Closing an energy window from both sides: 6 electrons in 6 orbitals of [H₃C···H···OOH]⁻ with H1 1.31 Å from C and 1.19 Å from O6

The reacting complex [H₃C···H···OOH]⁻, with H1 1.31 Å from C and 1.19 Å from O6, in a straight line. Its heavy atoms lie in the xy plane. We keep 6 electrons in 6 localized RHF/6-31G* orbitals, and freeze the other 22. Filled in the mean field: 1 = p(O6), 2 = σ(H1–C), 3 = pz(O6). Empty: 4 = σ*(C–H1–O6), 5 = outer pz(O6), 6 = outer sp(O6). Outer orbitals lie beyond the valence shells.

H = Σ h_pq E_pq + ½ Σ (pq|rs)(E_pq E_rs − δ_qr E_ps), where E_pq = a_p†a_q + b_p†b_q, and a and b annihilate up and down electrons. Our bounds are for this finite model, defined by these rounded integrals, with h_pq = h_qp, (pq|rs) = (qp|rs) = (rs|pq) and all others zero. Repulsion integrals under 10 were replaced by their mean field. All energies are in millihartree.
h11 = −2912, h22 = −1978, h33 = −2836, h44 = −1676, h55 = −1370, h66 = −1212, h12 = 128, h14 = 184, h16 = 528, h24 = 280, h26 = 89, h35 = 550, h46 = −164
(11|11) = 742, (11|22) = 298, (11|33) = 677, (11|44) = 471, (11|55) = 586, (11|66) = 626, (22|22) = 615, (22|33) = 271, (22|44) = 542, (22|55) = 264, (22|66) = 234, (33|33) = 768, (33|44) = 427, (33|55) = 652, (33|66) = 584, (44|44) = 647, (44|55) = 391, (44|66) = 353, (55|55) = 593, (55|66) = 527, (66|66) = 614
(12|12) = 12, (13|13) = 38, (14|14) = 75, (15|15) = 17, (16|16) = 133, (24|24) = 118, (34|34) = 13, (35|35) = 158, (36|36) = 20, (45|45) = 13, (46|46) = 26, (56|56) = 31
(11|14) = −102, (11|16) = −171, (11|24) = −92, (11|26) = −18, (11|35) = −177, (11|46) = 73, (22|12) = −23, (22|14) = 75, (22|16) = −24, (22|24) = 34, (22|26) = −19, (22|46) = −11, (33|12) = 11, (33|14) = −103, (33|16) = −159, (33|24) = −76, (33|26) = −17, (33|35) = −207, (33|46) = 67, (44|12) = −39, (44|14) = 57, (44|16) = −75, (44|24) = −77, (44|26) = −18, (44|35) = −66, (44|46) = 23, (55|14) = −81, (55|16) = −131, (55|24) = −66, (55|26) = −14, (55|35) = −161, (55|46) = 56, (66|12) = 19, (66|14) = −103, (66|16) = −118, (66|24) = −56, (66|26) = −10, (66|35) = −143, (66|46) = 46
(12|14) = −23, (12|24) = 26, (12|35) = −13, (13|15) = −11, (13|36) = −10, (13|56) = 28, (14|16) = 51, (14|24) = −11, (14|35) = 59, (14|46) = −25, (15|36) = 17, (16|24) = 16, (16|26) = 14, (16|35) = 110, (16|46) = −48, (24|35) = 16, (24|46) = −18, (26|35) = 10, (35|46) = −40

We want a narrow window on the energy E of the lowest singlet. Is the lower bound or the trial state more at fault? The variational 2-RDM (two-electron reduced density matrix) lower bound, or bootstrap, is a semidefinite program. Its unknowns are the one- and two-body moments (expectation values), and it minimizes ⟨H⟩ under conditions that the true state meets. The moments that it finds, the minimizer, need not be those of any state. They can be taken real, and averaged over spin rotations and the changes of orbitals' signs that leave H unchanged. We start with the sum rules ⟨N⟩ = 6, ⟨E_pq N⟩ = 6⟨E_pq⟩ and ⟨S²⟩ = 0, and with ⟨O†O⟩ ≥ 0 for every O that removes two electrons (the P condition), adds two (Q) or moves one (G). At each step we try further conditions, going on to larger ones, up to a limit, if none gains much. We shortlist them by their results, and from that list keep the cheapest that gains at least two thirds as much as the best. We then try some larger trial states, and take the smallest that would gain more than that condition did. As if full CI were out of reach, we allow at most 148 coefficients.

For orbital 1, say, n1 = E11, m1 = 2 − n1, S1 is its spin, and z1, s1 and d1 project on zero, single and double occupation. A configuration lists the number of electrons in each orbital. The upper bound comes from a cheap configuration-interaction (CI) trial state, here CI in the configurations 222000, 121011, 220020 and 202200, at −8474.207. Its main configurations, with their weights rounded down, are 222000 98.7%, 121011 0.47%, 202200 0.41%, 220020 0.35%. We start from the minimizer's likeliest configuration, and add others, now and later, in order of their gains in perturbation theory. Numbers are computed in floating point unless they are called proved. Proved bounds are rounded outwards. Unproved energies and gains can be off by 1 in their last digit, as we round them so that they add up. Working uses the printed numbers, an expectation value given without working uses the unrounded moments, and a 0 may be a small number rounded.

Step 1. P, Q and G give −8492.628, which leaves a gap of 18.421. We show a few of the moments, rounded, in units of 10⁻⁴. We mostly pick ones that differ a lot from the trial state's, or that a test below depends on.
moment | meaning | trial state | minimizer
m1 | holes in p(O6) | 47 | 146
z2 | σ(H1–C) empty | 41 | 50
m2n5 | holes in σ(H1–C) times electrons in outer pz(O6) | 0 | 156
S2·S3 | spin correlation of σ(H1–C) and pz(O6) | 0 | −8
S2·S5 | spin correlation of σ(H1–C) and outer pz(O6) | 0 | 7
E61² | a pair from p(O6) to outer sp(O6) | 0 | −975
E41E53 | electrons from p(O6) to σ*(C–H1–O6) and from pz(O6) to outer pz(O6) | 0 | −924
Against the trial state, the minimizer changes the terms of H that move no electrons by +17.19. Among the others, it saves most on moving a pair from p(O6) to outer sp(O6) (−12.97), then two electrons from p(O6) and pz(O6) to σ*(C–H1–O6) and outer pz(O6) (−10.91), then a pair from p(O6) to σ*(C–H1–O6) (−5.75).
With K = n4 + n5 + n6 electrons excited, ⟨K(K − 1)⟩/⟨K⟩ would be 1 for double excitations alone. It is 1.00 in the trial state and 2.19 in the minimizer, whose excitations come in larger bunches.

Erdahl's T1 condition is ⟨O†O + OO†⟩ ≥ 0 for any sum O of products of three annihilators. The three-body terms cancel. T2 is like T1, but for products of a creator followed by two annihilators. The negative eigenvalues of the whole T1 matrix, over spin orbitals, add up to −709 in those units, with most weight on products of the orbitals 245 (11%), 136 (9%), 255 (7%) and 134 (6%). Those of T2 add up to −3631, led by 3†25 (6%), 4†25 (4%), 1†25 (4%) and 5†34 (3%).

To find the numbered tests, we scan thousands of simple inequalities at the minimizer, and pick a few that it breaks, favouring short ones with a large estimated gain.

(1) The spin of σ(H1–C) can't pair fully with pz(O6), σ*(C–H1–O6) and outer sp(O6) at once. They have spin j ≤ 3/2, and its product with a spin ½ is at least −(j + 1)/2. So S2·(S3 + S4 + S6) ≥ −(5/4) s2.
⟨(5/4) s2 + S2·S3 + S2·S4 + S2·S6⟩ = (5/4)(9) + (−8) + (−4) + (−6) = −6.75, which is impossible. The trial state gives 0.

(2) The spin of outer pz(O6) can couple to σ(H1–C) only while that holds one electron, and S2·S5 is −¾ in a singlet and ¼ in a triplet. So S2·S5 ≤ ¼ s2.
⟨¼ s2 − S2·S5⟩ = ¼(9) − 7 = −4.75, which is impossible. The trial state gives 0.

Braces limit O to some orbitals. Three sets in braces give the orbitals for each of O's three factors. Doublet or quartet limits O to that spin. We can ask that a few orbitals have a positive reduced density matrix, with only the electron numbers and spins that the other orbitals can complete. Its higher moments are new unknowns, shared with any other condition on those orbitals.
A condition's cost is its number of Lagrange multipliers: one for an equation or inequality, and r(r + 1)/2 for each spin block with r rows, which makes 2034 for P, Q and G. Its least eigenvalue is that of its matrix at the current minimizer, in the moments' units, with a row for each distinct product of operators. Its gain is the rise in the bound when we add it and solve again. A density matrix has a row for each allowed state. Higher moments are chosen to make the least eigenvalue as large as possible, even where kept conditions share them.
To search for good orbitals for a type of condition, we estimate the gains of many choices, solve with up to three of the most promising, and list the best. Other candidates may just take the orbitals of a numbered test. In all we solve with 11 conditions, and list 5.
condition | cost | least eigenvalue | gain
(1) alone | 1 | – | 0.013
(2) alone | 1 | – | 0.012
density matrix of {1,2,4} | 105 | −1.7 | 0.877
T1 on {1,2}{4,6}{1,2,4} | 115 | −10 | 0.620
quartet T2 on {1,2,4,6} | 300 | −17 | 1.097
We keep the density matrix of {1,2,4}, and the gap falls to 17.544.

We can also lower the upper bound. The trial state has 5 coefficients, one for each spin-adapted configuration, and we try some with more.
trial state | coefficients | fall in energy
the same CI with 022002, 121110, 022200 and 022101 added | 10 | 13.807
CI with no singly occupied orbital (DOCI) | 20 | −4.035
CISD (up to two electrons moved from 222000) | 55 | 15.582
multireference CISD (up to two electrons moved from 222000 or 121011) | 129 | 16.063
We move to the same CI with 022002, 121110, 022200 and 022101 added, at −8488.014, and the gap falls to 3.737.

Step 2.
moment | meaning | trial state | minimizer
m2m3 | holes in σ(H1–C) times holes in pz(O6) | 0 | 129
m3n4 | holes in pz(O6) times electrons in σ*(C–H1–O6) | 17 | 146
m3n5 | holes in pz(O6) times electrons in outer pz(O6) | 190 | 216
E42² | a pair from σ(H1–C) to σ*(C–H1–O6) | −1254 | −1349
E61E53 | electrons from p(O6) to outer sp(O6) and from pz(O6) to outer pz(O6) | −1238 | −1287
⟨K(K − 1)⟩/⟨K⟩ is 1.78, against 1.00 in the trial state.

The negative eigenvalues of T1 add up to −455, led by 245 (8%), 125 (8%), 346 (7%) and 345 (7%). Those of T2 add up to −2204, led by 3†25 (6%), 2†34 (4%), 5†34 (4%) and 1†34 (3%).

(3) An odd number of electrons in pz(O6), σ*(C–H1–O6) and outer pz(O6) leaves a net spin. With Y = m3 − n4 − n5 + 1 and T = S3 − S4 + S5, Y + 2Tz is odd, so its square is at least 1, and averaging over rotations gives 3Y² + 4T² ≥ 3.
⟨Y²⟩ = ⟨1 + 3 m3 − n4 − n5 + 2 z3 + 2 d4 + 2 d5 − 2 m3n4 − 2 m3n5 + 2 n4n5⟩ = 10000 + 3(141) − 147 − 140 + 2(40) + 2(60) + 2(38) − 2(146) − 2(216) + 2(125) = 9938
⟨T²⟩ = ⟨¾ s3 + ¾ s4 + ¾ s5 − 2 S3·S4 + 2 S3·S5 − 2 S4·S5⟩ = ¾(61) + ¾(27) + ¾(64) − 2(6) + 2(−46) − 2(−4) = 18
⟨3Y² + 4T² − 3⟩ = 3(9938) + 4(18) − 30000 = −114, which is impossible. The trial state gives 15.2.

We solve with 19 conditions, and list 8.
condition | cost | least eigenvalue | gain
(3) alone | 1 | – | 0.047
T2 on {2,5} | 39 | −5.5 | 0.007
quartet T2 on {1,2,4,6} | 300 | −7.4 | 0.284
T2 on {2,4,6} | 423 | −7.3 | 0.070
T2 on {1,2,4,5,6}†{3,4}{3,5} | 750 | −9.7 | 0.247
density matrix of {1,3,4,5} | 860 | −0.74 | 0.430
T1 on {1,3,4,5,6} | 875 | −14 | 0.497
quartet T2 on {1,3,4,6}†{1,3,4,5,6}{2,3,4,5,6} | 1830 | −13 | 0.667
We keep T1 on {1,3,4,5,6}, and the gap falls to 3.240.

trial state | coefficients | fall in energy
the same CI with 211110 and 112101 added | 14 | 0.711
the same CI with 211110, 112101, 112002 and 211011 added | 17 | 1.188
the same CI with 211110, 112101, 112002, 211011, 220002, 020022, 022020 and 101211 added | 22 | 1.687
CI with a fixed number of electrons in each group of orbitals (2 in {1,6}, 2 in {2,4}, 2 in {3,5}) | 37 | −7.258
We move to the same CI with 211110 and 112101 added, at −8488.725, and the gap falls to 2.529.

Step 3.
moment | meaning | trial state | minimizer
m2m3 | holes in σ(H1–C) times holes in pz(O6) | 1 | 38
m2n5 | holes in σ(H1–C) times electrons in outer pz(O6) | 1 | 37
m3n4 | holes in pz(O6) times electrons in σ*(C–H1–O6) | 19 | 58
E42² | a pair from σ(H1–C) to σ*(C–H1–O6) | −1245 | −1328
E61E53 | electrons from p(O6) to outer sp(O6) and from pz(O6) to outer pz(O6) | −1232 | −1289
Against the trial state, the minimizer changes the terms of H that move no electrons by +4.98. Among the others, it saves most on moving two electrons from p(O6) and pz(O6) to outer pz(O6) and outer sp(O6) (−1.24), then a pair from σ(H1–C) to σ*(C–H1–O6) (−0.98), then a pair from pz(O6) to outer pz(O6) (−0.83).
⟨K(K − 1)⟩/⟨K⟩ is 1.23, against 1.00 in the trial state.

The negative eigenvalues of T1 add up to −70, led by 245 (14%), 124 (9%), 136 (8%) and 355 (7%). Those of T2 add up to −351, led by 3†24 (6%), 4†45 (4%), 2†25 (3%) and 4†34 (3%).

Three-positivity is ⟨O†O⟩ ≥ 0 for every O with terms of degree one and three, with the three-body moments as new unknowns.
We solve with 16 conditions, and list 9. From a long list like this one we also drop some at random, but never the best of all.
condition | cost | least eigenvalue | gain
quartet T2 on {1,2,4,6} | 300 | −2.6 | 0.105
density matrix of {1,2,4,6} | 860 | −0.09 | 0.187
three-positivity on {2,4,6} | 1094 | −0.91 | 0.021
density matrices of {1,2,4,6} and {1,3,5,6} | 1720 | −0.09 | 0.258
quartet T2 on {1,2,4,6}†{1,3,4,5,6}{2,3,4,5,6} | 1830 | −2.6 | 0.218
quartet T2 on {1,3,4,6}†{1,3,4,5,6}{2,3,4,5,6} | 1830 | −2.3 | 0.181
all of T1 | 2695 | −5.6 | 0.260
quartet T2 | 4095 | −6.2 | 0.299
T2 on {1,2,3,4,5,6}†{3,5}{1,2,3,4,5} | 5559 | −3.9 | 0.141
We keep the density matrices of {1,2,4,6} and {1,3,5,6}, and the gap falls to 2.271.

trial state | coefficients | fall in energy
the same CI with 112002, 211011, 220002 and 020022 added | 19 | 0.771
the same CI with 112002, 211011, 220002, 020022, 212100, 022020, 101211 and 020121 added | 24 | 1.216
CI with at most two singly occupied orbitals | 110 | −15.499
CISDT (up to three electrons moved from 222000) | 120 | 1.297
We move to the same CI with 112002, 211011, 220002 and 020022 added, at −8489.496, and the gap falls to 1.500.

Step 4.
moment | meaning | trial state | minimizer
m2m3 | holes in σ(H1–C) times holes in pz(O6) | 2 | 50
m2n5 | holes in σ(H1–C) times electrons in outer pz(O6) | 2 | 50
m3n4 | holes in pz(O6) times electrons in σ*(C–H1–O6) | 19 | 69
E42² | a pair from σ(H1–C) to σ*(C–H1–O6) | −1244 | −1320
E53² | a pair from pz(O6) to outer pz(O6) | −1137 | −1186
⟨K(K − 1)⟩/⟨K⟩ is 1.26, against 1.01 in the trial state.

The negative eigenvalues of T1 add up to −50, led by 245 (18%), 234 (11%), 346 (7%) and 125 (7%). Those of T2 add up to −303, led by 5†35 (5%), 3†24 (5%), 2†25 (5%) and 4†45 (4%).

condition | cost | least eigenvalue | gain
quartet T2 | 4095 | −6.1 | 0.094
T2 on {1,2,3,4,6} | 9150 | −6.6 | 0.065
T2 on {1,2,3,4,6}†{1,2,3,4,6}{1,2,3,4,5,6} | 18250 | −8.5 | 0.166
three-positivity on {1,2,3,4,6} | 21330 | −17 | 0.116
We keep T2 on {1,2,3,4,6}†{1,2,3,4,6}{1,2,3,4,5,6}, and the gap falls to 1.334.

trial state | coefficients | fall in energy
the same CI with 212100 and 022020 added | 21 | 0.256
the same CI with 212100, 022020, 101211 and 020121 added | 24 | 0.445
CISD (up to two electrons moved from 222000) | 55 | 0.293
CISDT (up to three electrons moved from 222000) | 120 | 0.526
We move to the same CI with 212100 and 022020 added, at −8489.752, and the gap falls to 1.078.

We stop here, as the conditions have grown too costly.

T2′ extends T2 by letting each of its two squares add its own single annihilators, on any of the same orbitals, to O.
These four additions cost 20950. Leaving out each addition in turn would lose 0.000, 0.001, 0.032 and 0.166. So the density matrix of {1,2,4} could now be dropped. For comparison, with the last trial state, P, Q and G would leave 1.249 with all of T1 at a cost of 2695, or 0.844 with all of T2′ at a cost of 30201.

For the conditions that we kept, the Lagrange multipliers write H as a constant plus terms with nonnegative expectation values (a sum-of-squares certificate, too long to print). Rounding them and the trial state, checking in exact arithmetic and rounding the result outwards proves −8490.831 ≤ E ≤ −8489.751.
Evaluating the certificate in the trial state shows where the remaining gap is, rounded so as to add up: 0.031 in P, 0.026 in Q, 0.553 in G, 0.006 in T1 on {1,3,4,5,6}, 0.163 in the density matrices of {1,2,4,6} and {1,3,5,6} and 0.299 in T2 on {1,2,3,4,6}†{1,2,3,4,6}{1,2,3,4,5,6}. The other condition has under 0.001. Full CI, which is affordable here, gives −8490.530, so 0.778 of the gap is the trial state's own error.